Effective mass along ∇x from the ground state's density, in a hexagonal lattice with plane group p3

In the infinite continuum, H = −∇² + (∇²√ρ)/√ρ has ground state √ρ, where

ρ = 1 − 0.3 C₁ − 0.15 C₂
C₁ = sin x − sin y − sin(x − y)
C₂ = cos(3x − y) + cos(2x − 3y) + cos(x + 2y)

The coordinates are the phases of the reciprocal basis vectors, in which ∇² = ∂x² + ∂x∂y + ∂y². For small k along ∇x the lowest band is φ|k|². Bound φ = m/m*, which is also a mean-field condensate's superfluid fraction at this density.

Bounds are rounded outwards (lower ones down, upper ones up). Percentages come from the printed numbers.

For periodic u, the state √ρ exp(iκ(x + u)) has energy κ²J, where J = ⟨ρ|∇(x + u)|²⟩ is a mean over the cell. The best u is exact to order κ², so φ = min J. Subdividing the cell proves 0.1 ≤ ρ ≤ 2.01, so φ ≥ 0.1. By Cauchy–Schwarz, any conserved current also gives a lower bound. A uniform one gives φ ≥ 1/⟨1/ρ⟩ ≥ 0.73. At fixed x, ρ averages to 1 − 0.3 sin x, so the best u(x) gives the harmonic mean of that, φ ≤ 0.96.

Any u has a residual r = ∇·ρ∇(x + u), and correcting it would lower J by exactly ⟨r (−∇·ρ∇)⁻¹ r⟩. Replacing ρ there by its extremes puts the minimum between J − R/0.1 and J − R/2.01, where R = ⟨r (−∇²)⁻¹ r⟩. These 36 waves are needed, with −∇²f = tf:

wave | t | mean square
f₁ = cos x | 1 | 1/2
f₂ = cos(x − y) | 1 | 1/2
f₃ = cos y | 1 | 1/2
f₄ = sin(3x − y) | 7 | 1/2
f₅ = sin(2x − 3y) | 7 | 1/2
f₆ = sin(x + 2y) | 7 | 1/2
f₇ = sin x | 1 | 1/2
f₈ = sin(x − y) | 1 | 1/2
f₉ = sin y | 1 | 1/2
f₁₀ = cos(2x − y) | 3 | 1/2
f₁₁ = sin(2x − y) | 3 | 1/2
f₁₂ = cos(x + y) | 3 | 1/2
f₁₃ = sin(x + y) | 3 | 1/2
f₁₄ = cos(x − 2y) | 3 | 1/2
f₁₅ = sin(x − 2y) | 3 | 1/2
f₁₆ = cos 2x | 4 | 1/2
f₁₇ = sin 2x | 4 | 1/2
f₁₈ = cos(2x − 2y) | 4 | 1/2
f₁₉ = sin(2x − 2y) | 4 | 1/2
f₂₀ = cos 2y | 4 | 1/2
f₂₁ = sin 2y | 4 | 1/2
f₂₂ = cos(3x − 2y) | 7 | 1/2
f₂₃ = cos(2x + y) | 7 | 1/2
f₂₄ = cos(x − 3y) | 7 | 1/2
f₂₅ = cos 3x | 9 | 1/2
f₂₆ = cos(3x − 3y) | 9 | 1/2
f₂₇ = cos 3y | 9 | 1/2
f₂₈ = cos(4x − 2y) | 12 | 1/2
f₂₉ = cos(2x + 2y) | 12 | 1/2
f₃₀ = cos(2x − 4y) | 12 | 1/2
f₃₁ = cos(4x − y) | 13 | 1/2
f₃₂ = cos(3x − 4y) | 13 | 1/2
f₃₃ = cos(x + 3y) | 13 | 1/2
f₃₄ = sin(5x − 4y) | 21 | 1/2
f₃₅ = sin(4x + y) | 21 | 1/2
f₃₆ = sin(6x − 2y) | 28 | 1/2

∇x·∇C₁ = f₁ − 0.5 f₂ − 0.5 f₃ and ∇x·∇C₂ = −2.5 f₄ − 0.5 f₅ − 2 f₆. So u = 0 has r = −0.3 f₁ + 0.15 f₂ + 0.15 f₃ + 0.375 f₄ + 0.075 f₅ + 0.3 f₆ and R = 0.3²×(1/2)/1 + 0.15²×(1/2)/1 + 0.15²×(1/2)/1 + 0.375²×(1/2)/7 + 0.075²×(1/2)/7 + 0.3²×(1/2)/7 ≈ 0.08438, giving 0.15 ≤ φ ≤ 0.96, which gains nothing from below. Next vary u in f₁, f₂, f₃ and f₄.

−∇·(C₁∇f₁) = (1/4) f₈ + (1/4) f₉ − (3/4) f₁₁ − (3/4) f₁₃ + f₁₇
−∇·(C₂∇f₁) = −(3/4) f₁₀ − (1/2) f₂₀ + (1/4) f₂₄ + (3/4) f₂₆ + (3/2) f₂₉ + (7/4) f₃₁
−∇·(C₁∇f₂) = −(1/4) f₇ + (1/4) f₉ + (3/4) f₁₁ + (3/4) f₁₅ − f₁₉
−∇·(C₂∇f₂) = −(3/4) f₁₄ − (1/2) f₁₆ + (1/4) f₂₃ + (3/4) f₂₇ + (3/2) f₂₈ + (7/4) f₃₂
−∇·(C₁∇f₃) = −(1/4) f₇ + (1/4) f₈ + (3/4) f₁₃ − (3/4) f₁₅ − f₂₁
−∇·(C₂∇f₃) = −(3/4) f₁₂ − (1/2) f₁₈ + (1/4) f₂₂ + (3/4) f₂₅ + (3/2) f₃₀ + (7/4) f₃₃
−∇·(C₁∇f₄) = (9/4) f₁₀ − (5/2) f₁₆ − (13/4) f₂₂ + (15/4) f₂₅ + (9/2) f₂₈ − (19/4) f₃₁
−∇·(C₂∇f₄) = (7/4) f₅ + (7/4) f₆ + (21/4) f₃₄ + (21/4) f₃₅ + 7 f₃₆

With coefficients c₁, c₂, c₃ and c₄, J = 1 + 0.3 c₁ − 0.15 c₂ − 0.15 c₃ − 0.375 c₄ + 0.5 c₁² + 0.5 c₂² + 0.5 c₃² + 3.5 c₄². Near its minimum, u = −0.3 f₁ + 0.15 f₂ + 0.15 f₃ + 0.05 f₄ has J ≈ 0.923 and
r = 0.025 f₄ + 0.088125 f₅ + 0.313125 f₆ − 0.0225 f₇ − 0.01125 f₈ − 0.01125 f₉ + 0.0675 f₁₀ + 0.10125 f₁₁ − 0.016875 f₁₂ + 0.10125 f₁₃ − 0.016875 f₁₄ − 0.04875 f₁₆ − 0.09 f₁₇ − 0.01125 f₁₈ − 0.045 f₁₉ + 0.0225 f₂₀ − 0.045 f₂₁ − 0.043125 f₂₂ + 0.005625 f₂₃ − 0.01125 f₂₄ + 0.073125 f₂₅ − 0.03375 f₂₆ + 0.016875 f₂₇ + 0.10125 f₂₈ − 0.0675 f₂₉ + 0.03375 f₃₀ − 0.15 f₃₁ + 0.039375 f₃₂ + 0.039375 f₃₃ + 0.039375 f₃₄ + 0.039375 f₃₅ + 0.0525 f₃₆.
Then R ≈ 0.0164 (its largest parts being 43% from f₆, 10% from f₁₁ and 10% from f₁₃), so 0.75 ≤ φ ≤ 0.92. The best u has the symmetry of ∇x·∇ρ, and all such waves up to a cutoff give:

symmetrized waves in u | J ≤ | φ ≥ | φ ≤ | width/(1 − φ) | time
30 with t ≤ 7 | 0.907 | 0.860 | 0.905 | 44% | 1 ms
72 with t ≤ 19 | 0.9008 | 0.8905 | 0.9003 | 9.7% | 2 ms
162 with t ≤ 43 | 0.8991 | 0.8975 | 0.8990 | 1.5% | 3 ms
336 with t ≤ 91 | 0.89875 | 0.89857 | 0.89874 | 0.17% | 7 ms

So 1.11266 ≤ m*/m ≤ 1.11288. Second order in ρ − 1 gives 1 − 0.08438, which is provably too high, by about 17% of 1 − φ.

Changing the modulation gives:

ρ | second order | certified φ
1 − 0.15 C₁ − 0.075 C₂ | 0.979 | [0.978, 0.979]
1 − 0.15 C₂ | 0.983 | [0.982, 0.983]
1 − 0.3 C₁ | 0.933 | [0.925, 0.926]